Ground state of a quantum tree with three Dirichlet ends

The wires are AB, AC, AD, DE, FG, FH, GI of length 1; DF, HJ, JK, GO, HO, JO of length 3. On each, the Hamiltonian is −d²/dx². At an end marked O, ψ = 0. At the vertices A to K, ψ is continuous and its outgoing slopes add up to zero. Bound the lowest level λ₁.

Bounds are rounded outwards (lower ones down, upper ones up), and the tabulated energies are rounded up. Gaps come from the printed bounds.

The total length is 25, and cutting AB, AC, AD, DE, DF, GI or JK would isolate a part from O, so rearrangement onto an interval with one free end gives λ₁ ≥ π²/2500 ≥ 0.00394.

The torsion function w solves −w″ = 1. Its vertex values, named after the vertices, obey Σ(own − neighbour's)/ℓ = Σℓ/2, summed over a vertex's wires, of lengths ℓ:

6A − 2B − 2C − 2D = 3
−2A + 2B = 1
−2A + 2C = 1
−6A + 14D − 6E − 2F = 15
−2D + 2E = 1
−2D + 14F − 6G − 6H = 15
−6F + 14G − 6I = 15
−6F + 10H − 2J = 21
−2G + 2I = 1
−2H + 6J − 2K = 27
−2J + 2K = 9

So (A, B, C, D, E, F, G, H, I, J, K) = (88, 89, 89, 83, 84, 50, 42, 42, 43, 39, 48)/2.

wire | ℓ | w, with x from the first end | maximum | ∫w | ∫w²
AB | 1 | 44 + x − x²/2 | 89/2 at B | 133/3 | 1965.5
AC | 1 | 44 + x − x²/2 | 89/2 at C | 133/3 | 1965.5
AD | 1 | 44 − 2x − x²/2 | 44 at A | 257/6 | 1835.2
DE | 1 | 83/2 + x − x²/2 | 42 at E | 251/6 | 1750.1
DF | 3 | 83/2 − 4x − x²/2 | 83/2 at D | 102 | 3536.4
FG | 1 | 25 − 7x/2 − x²/2 | 25 at F | 277/12 | 534.2
FH | 1 | 25 − 7x/2 − x²/2 | 25 at F | 277/12 | 534.2
GI | 1 | 21 + x − x²/2 | 43/2 at I | 64/3 | 455.1
HJ | 3 | 21 + x − x²/2 | 43/2 at x = 1 | 63 | 1323.9
JK | 3 | 39/2 + 3x − x²/2 | 24 at K | 135/2 | 1524.2
GO | 3 | 21 − 11x/2 − x²/2 | 21 at G | 135/4 | 490.3
HO | 3 | 21 − 11x/2 − x²/2 | 21 at H | 135/4 | 490.3
JO | 3 | 39/2 − 5x − x²/2 | 39/2 at J | 63/2 | 426.2

For a positive function, the least value of −w″/w is a lower bound (Barta), so λ₁ ≥ 1/max w ≥ 0.02247. As a trial state, w gives λ₁ ≤ ∫w/∫w² ≈ 572.3/16831, at most 0.03401.

A bound on λ₂ comes from the trace of the Green function. Between vertices it is the inverse R of the conductance matrix, and 7R has the lower triangle

A: 40
B: 40 47
C: 40 40 47
D: 33 33 33 33
E: 33 33 33 33 40
F: 12 12 12 12 12 12
G: 9 9 9 9 9 9 12
H: 8 8 8 8 8 8 6 10
I: 9 9 9 9 9 9 12 6 19
J: 4 4 4 4 4 4 3 5 3 13
K: 4 4 4 4 4 4 3 5 3 13 34

Setting ψ = 0 at all vertices lowers no level, and reduces Σ1/λₙ by T = Σℓ(Rᵤᵤ + Rᵤᵥ + Rᵥᵥ)/3 = (127 + 127 + 106 + 106 + 171 + 33 + 30 + 43 + 84 + 180 + 36 + 30 + 39)/21 = 1112/21. It leaves the lowest levels π²/9 and π²/9. So 1/λ₁ ≤ T + 9/π², or λ₁ ≥ 0.01856, and 1/λ₂ ≤ T + 18/π² − 1/0.03401, or λ₂ ≥ 0.0394.

With more digits, the energy of w is 572.333/16830.8 ≈ 0.03401, and its variance is 25/16830.8 − 0.03401² ≈ 0.000329. Temple's bound is 0.03401 − 0.000329/(0.0394 − 0.03401), which leaves nothing. Each further step solves −v″ = w and replaces w by v. The table gives its energy and variance, and Temple's bound both with λ₂ ≥ 0.0394 and with λ₂ ≥ 0.0841, which an exact count of levels proves.

step | upper | variance | lower, with 0.0394 | with 0.0841 | smaller gap/upper | time so far
1 | 0.034006 | 0.000329 | no bound | 0.02743 | 19% | <1 ms
2 | 0.03171 | 1.793×10⁻⁵ | 0.02937 | 0.03136 | 1.1% | 2 ms
3 | 0.031433 | 2.32×10⁻⁶ | 0.031141 | 0.031388 | 0.14% | 3 ms
4 | 0.031395031 | 3.181×10⁻⁷ | 0.0313552 | 0.0313889 | 0.020% | 5 ms